A moment bootstrap for the t–J model on the CdSO₄ net at n = 1/2

Spin-½ electrons move on an infinite three-dimensional lattice with sites A and B in each cell, and the operators c are projected so that no site is doubly occupied. Each cell's bonds, with the far end's cell offset in brackets, are of two types:
  α: A–B, B–A(0,0,1)
  β: A–A(1,0,0), B–B(0,1,0)
Each site has four bonds.

  H = Σ_bonds [−t T_ij + J(S_i·S_j − (1/4) n_i n_j)],

with T_ij = Σ_σ (c†_iσ c_jσ + h.c.), n_i = n_i↑ + n_i↓ and S_i the spin at i. Here t = 1 and J = 1.5. There are n = 1/2 electrons per site, or 1 per cell, and e is the ground-state energy per site. Which families of operators raise the lower bound on e most?

Bounds on e are rounded outwards (lower ones down, upper ones up), and a tiny safety margin can shift even round values. Gaps and percentages come from the rounded bounds.

For any operators O_a, the matrix ⟨O_a† O_b⟩ is positive semidefinite. The expectation values (moments) of a ground state averaged over the symmetries of H obey this. So the least energy of all symmetric moments that do, and that have the given density, is a lower bound, which a sum of squares certifies. Sites are named by position, so B100 is site B of cell (1,0,0). The equation of motion
  [c↑(A101), H] = −[c↑(A001) + c↑(B100) + c↑(B101) + c↑(A201)] − 0.375 [n(A001) + n(B100) + n(B101) + n(A201)] c↑(A101) + 0.75([S(A001) + S(B100) + S(B101) + S(A201)]·σ c(A101))↑ + 0.5 n(A101) [c↑(A001) + c↑(B100) + c↑(B101) + c↑(A201)] − (S(A101)·σ [c(A001) + c(B100) + c(B101) + c(A201)])↑
suggests which O to try, with σ the Pauli matrices.

Positive density matrices on single bonds, kept throughout, give e ≥ −2.0001. At that optimum the amplitudes g = ⟨c†_i↑ c_j↑⟩ around a site have Σg² = 4 × 0.250² ≈ 0.250, above Pauli's limit ⟨n↑⟩(1 − ⟨n↑⟩) = 0.250 × 0.750 ≈ 0.188. Operators are taken from windows: those of radius 0 to 3, counted in bonds, around the sites A000 B000 A001 hold 3, 11, 33 and 83 sites. Taking as O every c_i and c†_i in the largest window gives −1.7978. That optimum has Σg² = 2 × 0.140² + 2 × 0.158² ≈ 0.089. The site is empty, spin up or spin down with probabilities 0.500, 0.250 and 0.250, and Cauchy–Schwarz limits Σg² to 0.500 × 0.250 ≈ 0.125. With windows of radius 0, 1, 2 and 3 this bound is −2.0001, −1.8381, −1.8055 and −1.7978.

Upper bounds come from trial states. Uncorrelated sites, filled at random, have energy −0.1875. A Fermi sea with one fixed spin direction on each site (a net spin of 0.25 per site) gives e ≤ −0.8763. Separate rods holding 3/4 of the bonds, in matrix-product states of bond dimension 120, give e ≤ −1.0305. A gap is the distance from a lower bound to −1.0305, relative to the energy −0.1875 + 1.0305 = 0.8430 gained over the uncorrelated sites.

Each round now tries every remaining family and keeps the best. One-site operators fill the window of radius 2, and the others that of radius 1, which has 10 bonds. Here a pair i, j is a bond; a triple i, j, k is any three connected sites; l is two bonds from i; ñ_i = n_i − 2/3. Adjoints and all spin components are included. The 5-site ρ is the density matrix of the sites A001 B100 A101 B101 A201. Trials above a size limit were skipped. Each entry is the rise of the rounded lower bound, in percent of the distance 0.7673 from −1.7978 to the upper bound, and 0 stands for anything under 0.05.
family | new moments at first | round 1 | round 2 | round 3 | round 4
{n_i, S_i, c†_i c_j} | 168 | 11.2 | 0.6 | 0 | 0
c_i c_j | 20 | 0 | 0 | 0 | 0
ñ_i c_j | 147 | 3.4 | 1.5 | 0.1 | 0.6
S_i c_j | 172 | 46.4 | 9.5 | kept | kept
S_i S_j | 27 | 0 | 0 | 0 | 0
c†_i c_j c_k | 1319 | 5.4 | 5.9 | not tried | not tried
ñ_i ñ_j c_k | 610 | 0 | 0.6 | 0.2 | not tried
c_i c_j c_k | 167 | 0 | 0 | 0 | 0
c†_i c_l | 114 | 0 | 0 | 0 | 0
ñ_i c_l | 352 | 0 | 0.2 | 0.2 | 0.1
S_i c_l | 444 | 0.2 | 7.0 | 1.7 | kept
5-site ρ | 193 | 47.6 | kept | kept | kept
Once 5-site ρ is in, the gain from S_i c_l grows from 0.2% to 7.0%. Once 5-site ρ is in, the gain from ñ_i ñ_j c_k grows from 0% to 0.6%. Most of what S_i c_j offered in round 1 is also supplied by 5-site ρ. Most of what {n_i, S_i, c†_i c_j} offered in round 1 is also supplied by 5-site ρ.

In the ladder each row adds to those above it. The last columns are some uncertified means at one optimum. Sums and limits use their unrounded values.
added | moments | largest matrix | seconds for this solve alone | lower bound | gap | T_ij on α | S_i·S_j on α | n_i n_j on α | T_ij on β | S_i·S_j on β | Σg² | its Cauchy–Schwarz limit
bonds only | 7 | 2 | <0.1 | −2.0001 | 115% | 1.000 | 0.000 | 0.000 | 1.000 | 0.000 | 0.250 | 0.125
c_i | 97 | 83 | 0.2 | −1.7978 | 91% | 0.559 | −0.165 | 0.220 | 0.632 | −0.138 | 0.089 | 0.125
5-site ρ | 290 | 83 | 0.4 | −1.4325 | 48% | 0.464 | −0.100 | 0.204 | 0.535 | −0.091 | 0.063 | 0.125
S_i c_j | 446 | 103 | 0.6 | −1.3594 | 39% | 0.419 | −0.098 | 0.218 | 0.517 | −0.082 | 0.055 | 0.125
S_i c_l | 976 | 143 | 2 | −1.3461 | 37% | 0.431 | −0.088 | 0.230 | 0.486 | −0.087 | 0.053 | 0.125
ñ_i c_j | 1207 | 163 | 4 | −1.3418 | 37% | 0.436 | −0.087 | 0.221 | 0.488 | −0.086 | 0.054 | 0.125

From the bound −1.3418 after round 4, leaving out c_i costs 0.1687; S_i c_j costs 0.0359; S_i c_l costs 0.0167; 5-site ρ costs 0.0167; ñ_i c_j costs 0.0043.

The gap 0.3113 of the best bound splits among the terms of H by the difference of their uncertified means:
term | coefficient per site | mean in the bound | in the best trial state | part of the gap
T_ij on α bonds | −1 | 0.43590 | 0.43647 | −0.001
S_i·S_j on α bonds | 1.5 | −0.08725 | −0.07616 | 0.017
n_i n_j on α bonds | −0.375 | 0.22066 | 0.21788 | 0.001
T_ij on β bonds | −1 | 0.48835 | 0.26177 | 0.227
S_i·S_j on β bonds | 1.5 | −0.08556 | −0.03523 | 0.075
n_i n_j on β bonds | −0.375 | 0.20137 | 0.22276 | −0.008

Result: −1.3418 ≤ e ≤ −1.0305, a gap of 37%. The best mean-field energy found, −0.8763, is too high by 0.1542 to 0.4655.